Young-diagram inequalities for an SU(3) strip with four sites, one triangle and two squares per cell

For each n ∈ ℤ, the sites aₙ, bₙ, cₙ and dₙ have three states (colours), P swaps two sites, and

H = Σₙ [−P(aₙ, bₙ) − P(cₙ, aₙ₊₁) + 4 [P(aₙ, cₙ) + P(bₙ, aₙ₊₁) + P(bₙ, dₙ) + P(dₙ, cₙ₊₁) + P(cₙ, bₙ₊₁)]].

Bound the ground-state energy per cell, e, in exact rationals.

Bounds are rounded outwards (lower ones down, upper ones up), but values after ≈ are rounded to the nearest. The gap and percentages come from the printed bounds.

Averaged over n, let x = ⟨P(aₙ, bₙ) + P(cₙ, aₙ₊₁)⟩/2, y = ⟨P(aₙ, cₙ) + P(bₙ, aₙ₊₁)⟩/2, z = ⟨P(bₙ, dₙ) + P(dₙ, cₙ₊₁)⟩/2 and u = ⟨P(cₙ, bₙ₊₁)⟩, so that e = −2x + 8y + 8z + 4u. A block here is two groups of sites, with one coupling inside each and one between them. The sum P(A) of all swaps in a group equals Σ(column − row) over the boxes of its Young diagram, which has at most three rows and is written by row lengths. The swaps across are P(A; B) = P(A ∪ B) − P(A) − P(B), and α⊗β → γ gives the diagrams of A, B and A ∪ B. A block's lowest level, averaged over its images under the lattice's symmetries, is a linear inequality on the means, and a linear program combines these.

Single bonds give x ≤ 1, y ≥ −1, z ≥ −1 and u ≥ −1, so e ≥ −2 − 8 − 8 − 4 = −22.

Blocks of three sites:
- −2P(c₁, b₂; a₂) + P(c₁, b₂) is least for [11]⊗[1] → [21], at −2(0 + 1) + (−1) = −3, tied with [2]⊗[1] → [3], so −4x + u ≥ −3 (the last optimum had −5).
Then e = (1/2)(−4x + u) + 8y + 8z + (7/2)u ≥ −3/2 − 8 − 8 − 7/2 = −21. An optimal point is x = 1/2, y = −1, z = −1, u = −1.

Blocks of four sites:
- P(b₁, c₂; d₁, a₂) is least for [11]⊗[2] → [211], at −2 + 1 − 1 = −2, tied with [2]⊗[11] → [211] and [2]⊗[2] → [22], so y + z ≥ −1 (was −2).
Then e = (1/2)(−4x + u) + 8(y + z) + (7/2)u ≥ −3/2 − 8 − 7/2 = −13. An optimal point is x = 1/2, y = 0, z = −1, u = −1. Such blocks of five or six gain nothing in x, y, z and u alone.

All two-group blocks of up to six among seven consecutive sites (ordered a₁, b₁, c₁, d₁, a₂, …), with 16 unknowns, stay at −13.

From above, take products of antisymmetrized blocks. A swap is −1 inside one, and between blocks its mean is the chance of equal colours. Periods of 1, 2 and 3 cells were searched.
- Single sites, repeated every two cells: give colour 1 to a₁, c₂, d₂, colour 2 to b₁, b₂ and colour 3 to c₁, d₁, a₂. Then x = (2×0 + 2×1)/4 = 1/2, y = 0, z = 0 and u = 0, so e ≤ −1.
- Pairs, repeated every cell: antisymmetrize a₁c₁ in colours {1, 2} and b₁d₁ in colours {1, 3}. Then x = (1/4 + 1/2)/2 = 3/8, y = (−1 + 1/4)/2 = −3/8, z = (−1 + 1/4)/2 = −3/8 and u = 1/4, so e ≤ −23/4 = −5.75.
- Up to three sites, repeated every three cells: antisymmetrize a₁c₁b₂ in a singlet, b₁d₁a₂ in a singlet, c₂b₃d₃ in a singlet and d₂a₃c₃ in a singlet. Then x = 1/3, y = (−3×1 + 3×1/3)/6 = −1/3, z = (−3×1 + 3×1/3)/6 = −1/3 and u = (−2×1 + 1/3)/3 = −5/9, so e ≤ −74/9 ≈ −8.2222.

Numerically, weighted clusters of 9 sites certify e ≥ −12.689 (0.5 s for the best cluster tried), and a matrix-product state of bond dimension 32 certifies e ≤ −10.635 (4 s). The gap between the rational bounds −13 and −74/9 is 4.78, about 29% of the best upper bound's depth below the infinite-temperature energy of 6.

The matrix-product state has x = 0.412, y = −0.432, z = −0.436 and u = −0.716 (uncertified).

With coupling J on the y, z and u bonds, e = −2x + 2Jy + 2Jz + Ju. The inequalities above give:

J | optimal x, y, z, u | e ≥
0 to 1/2 | 1, −1, 0, 1 | −2 − J
1/2 to 8 | 1/2, −1, 0, −1 | −1 − 3J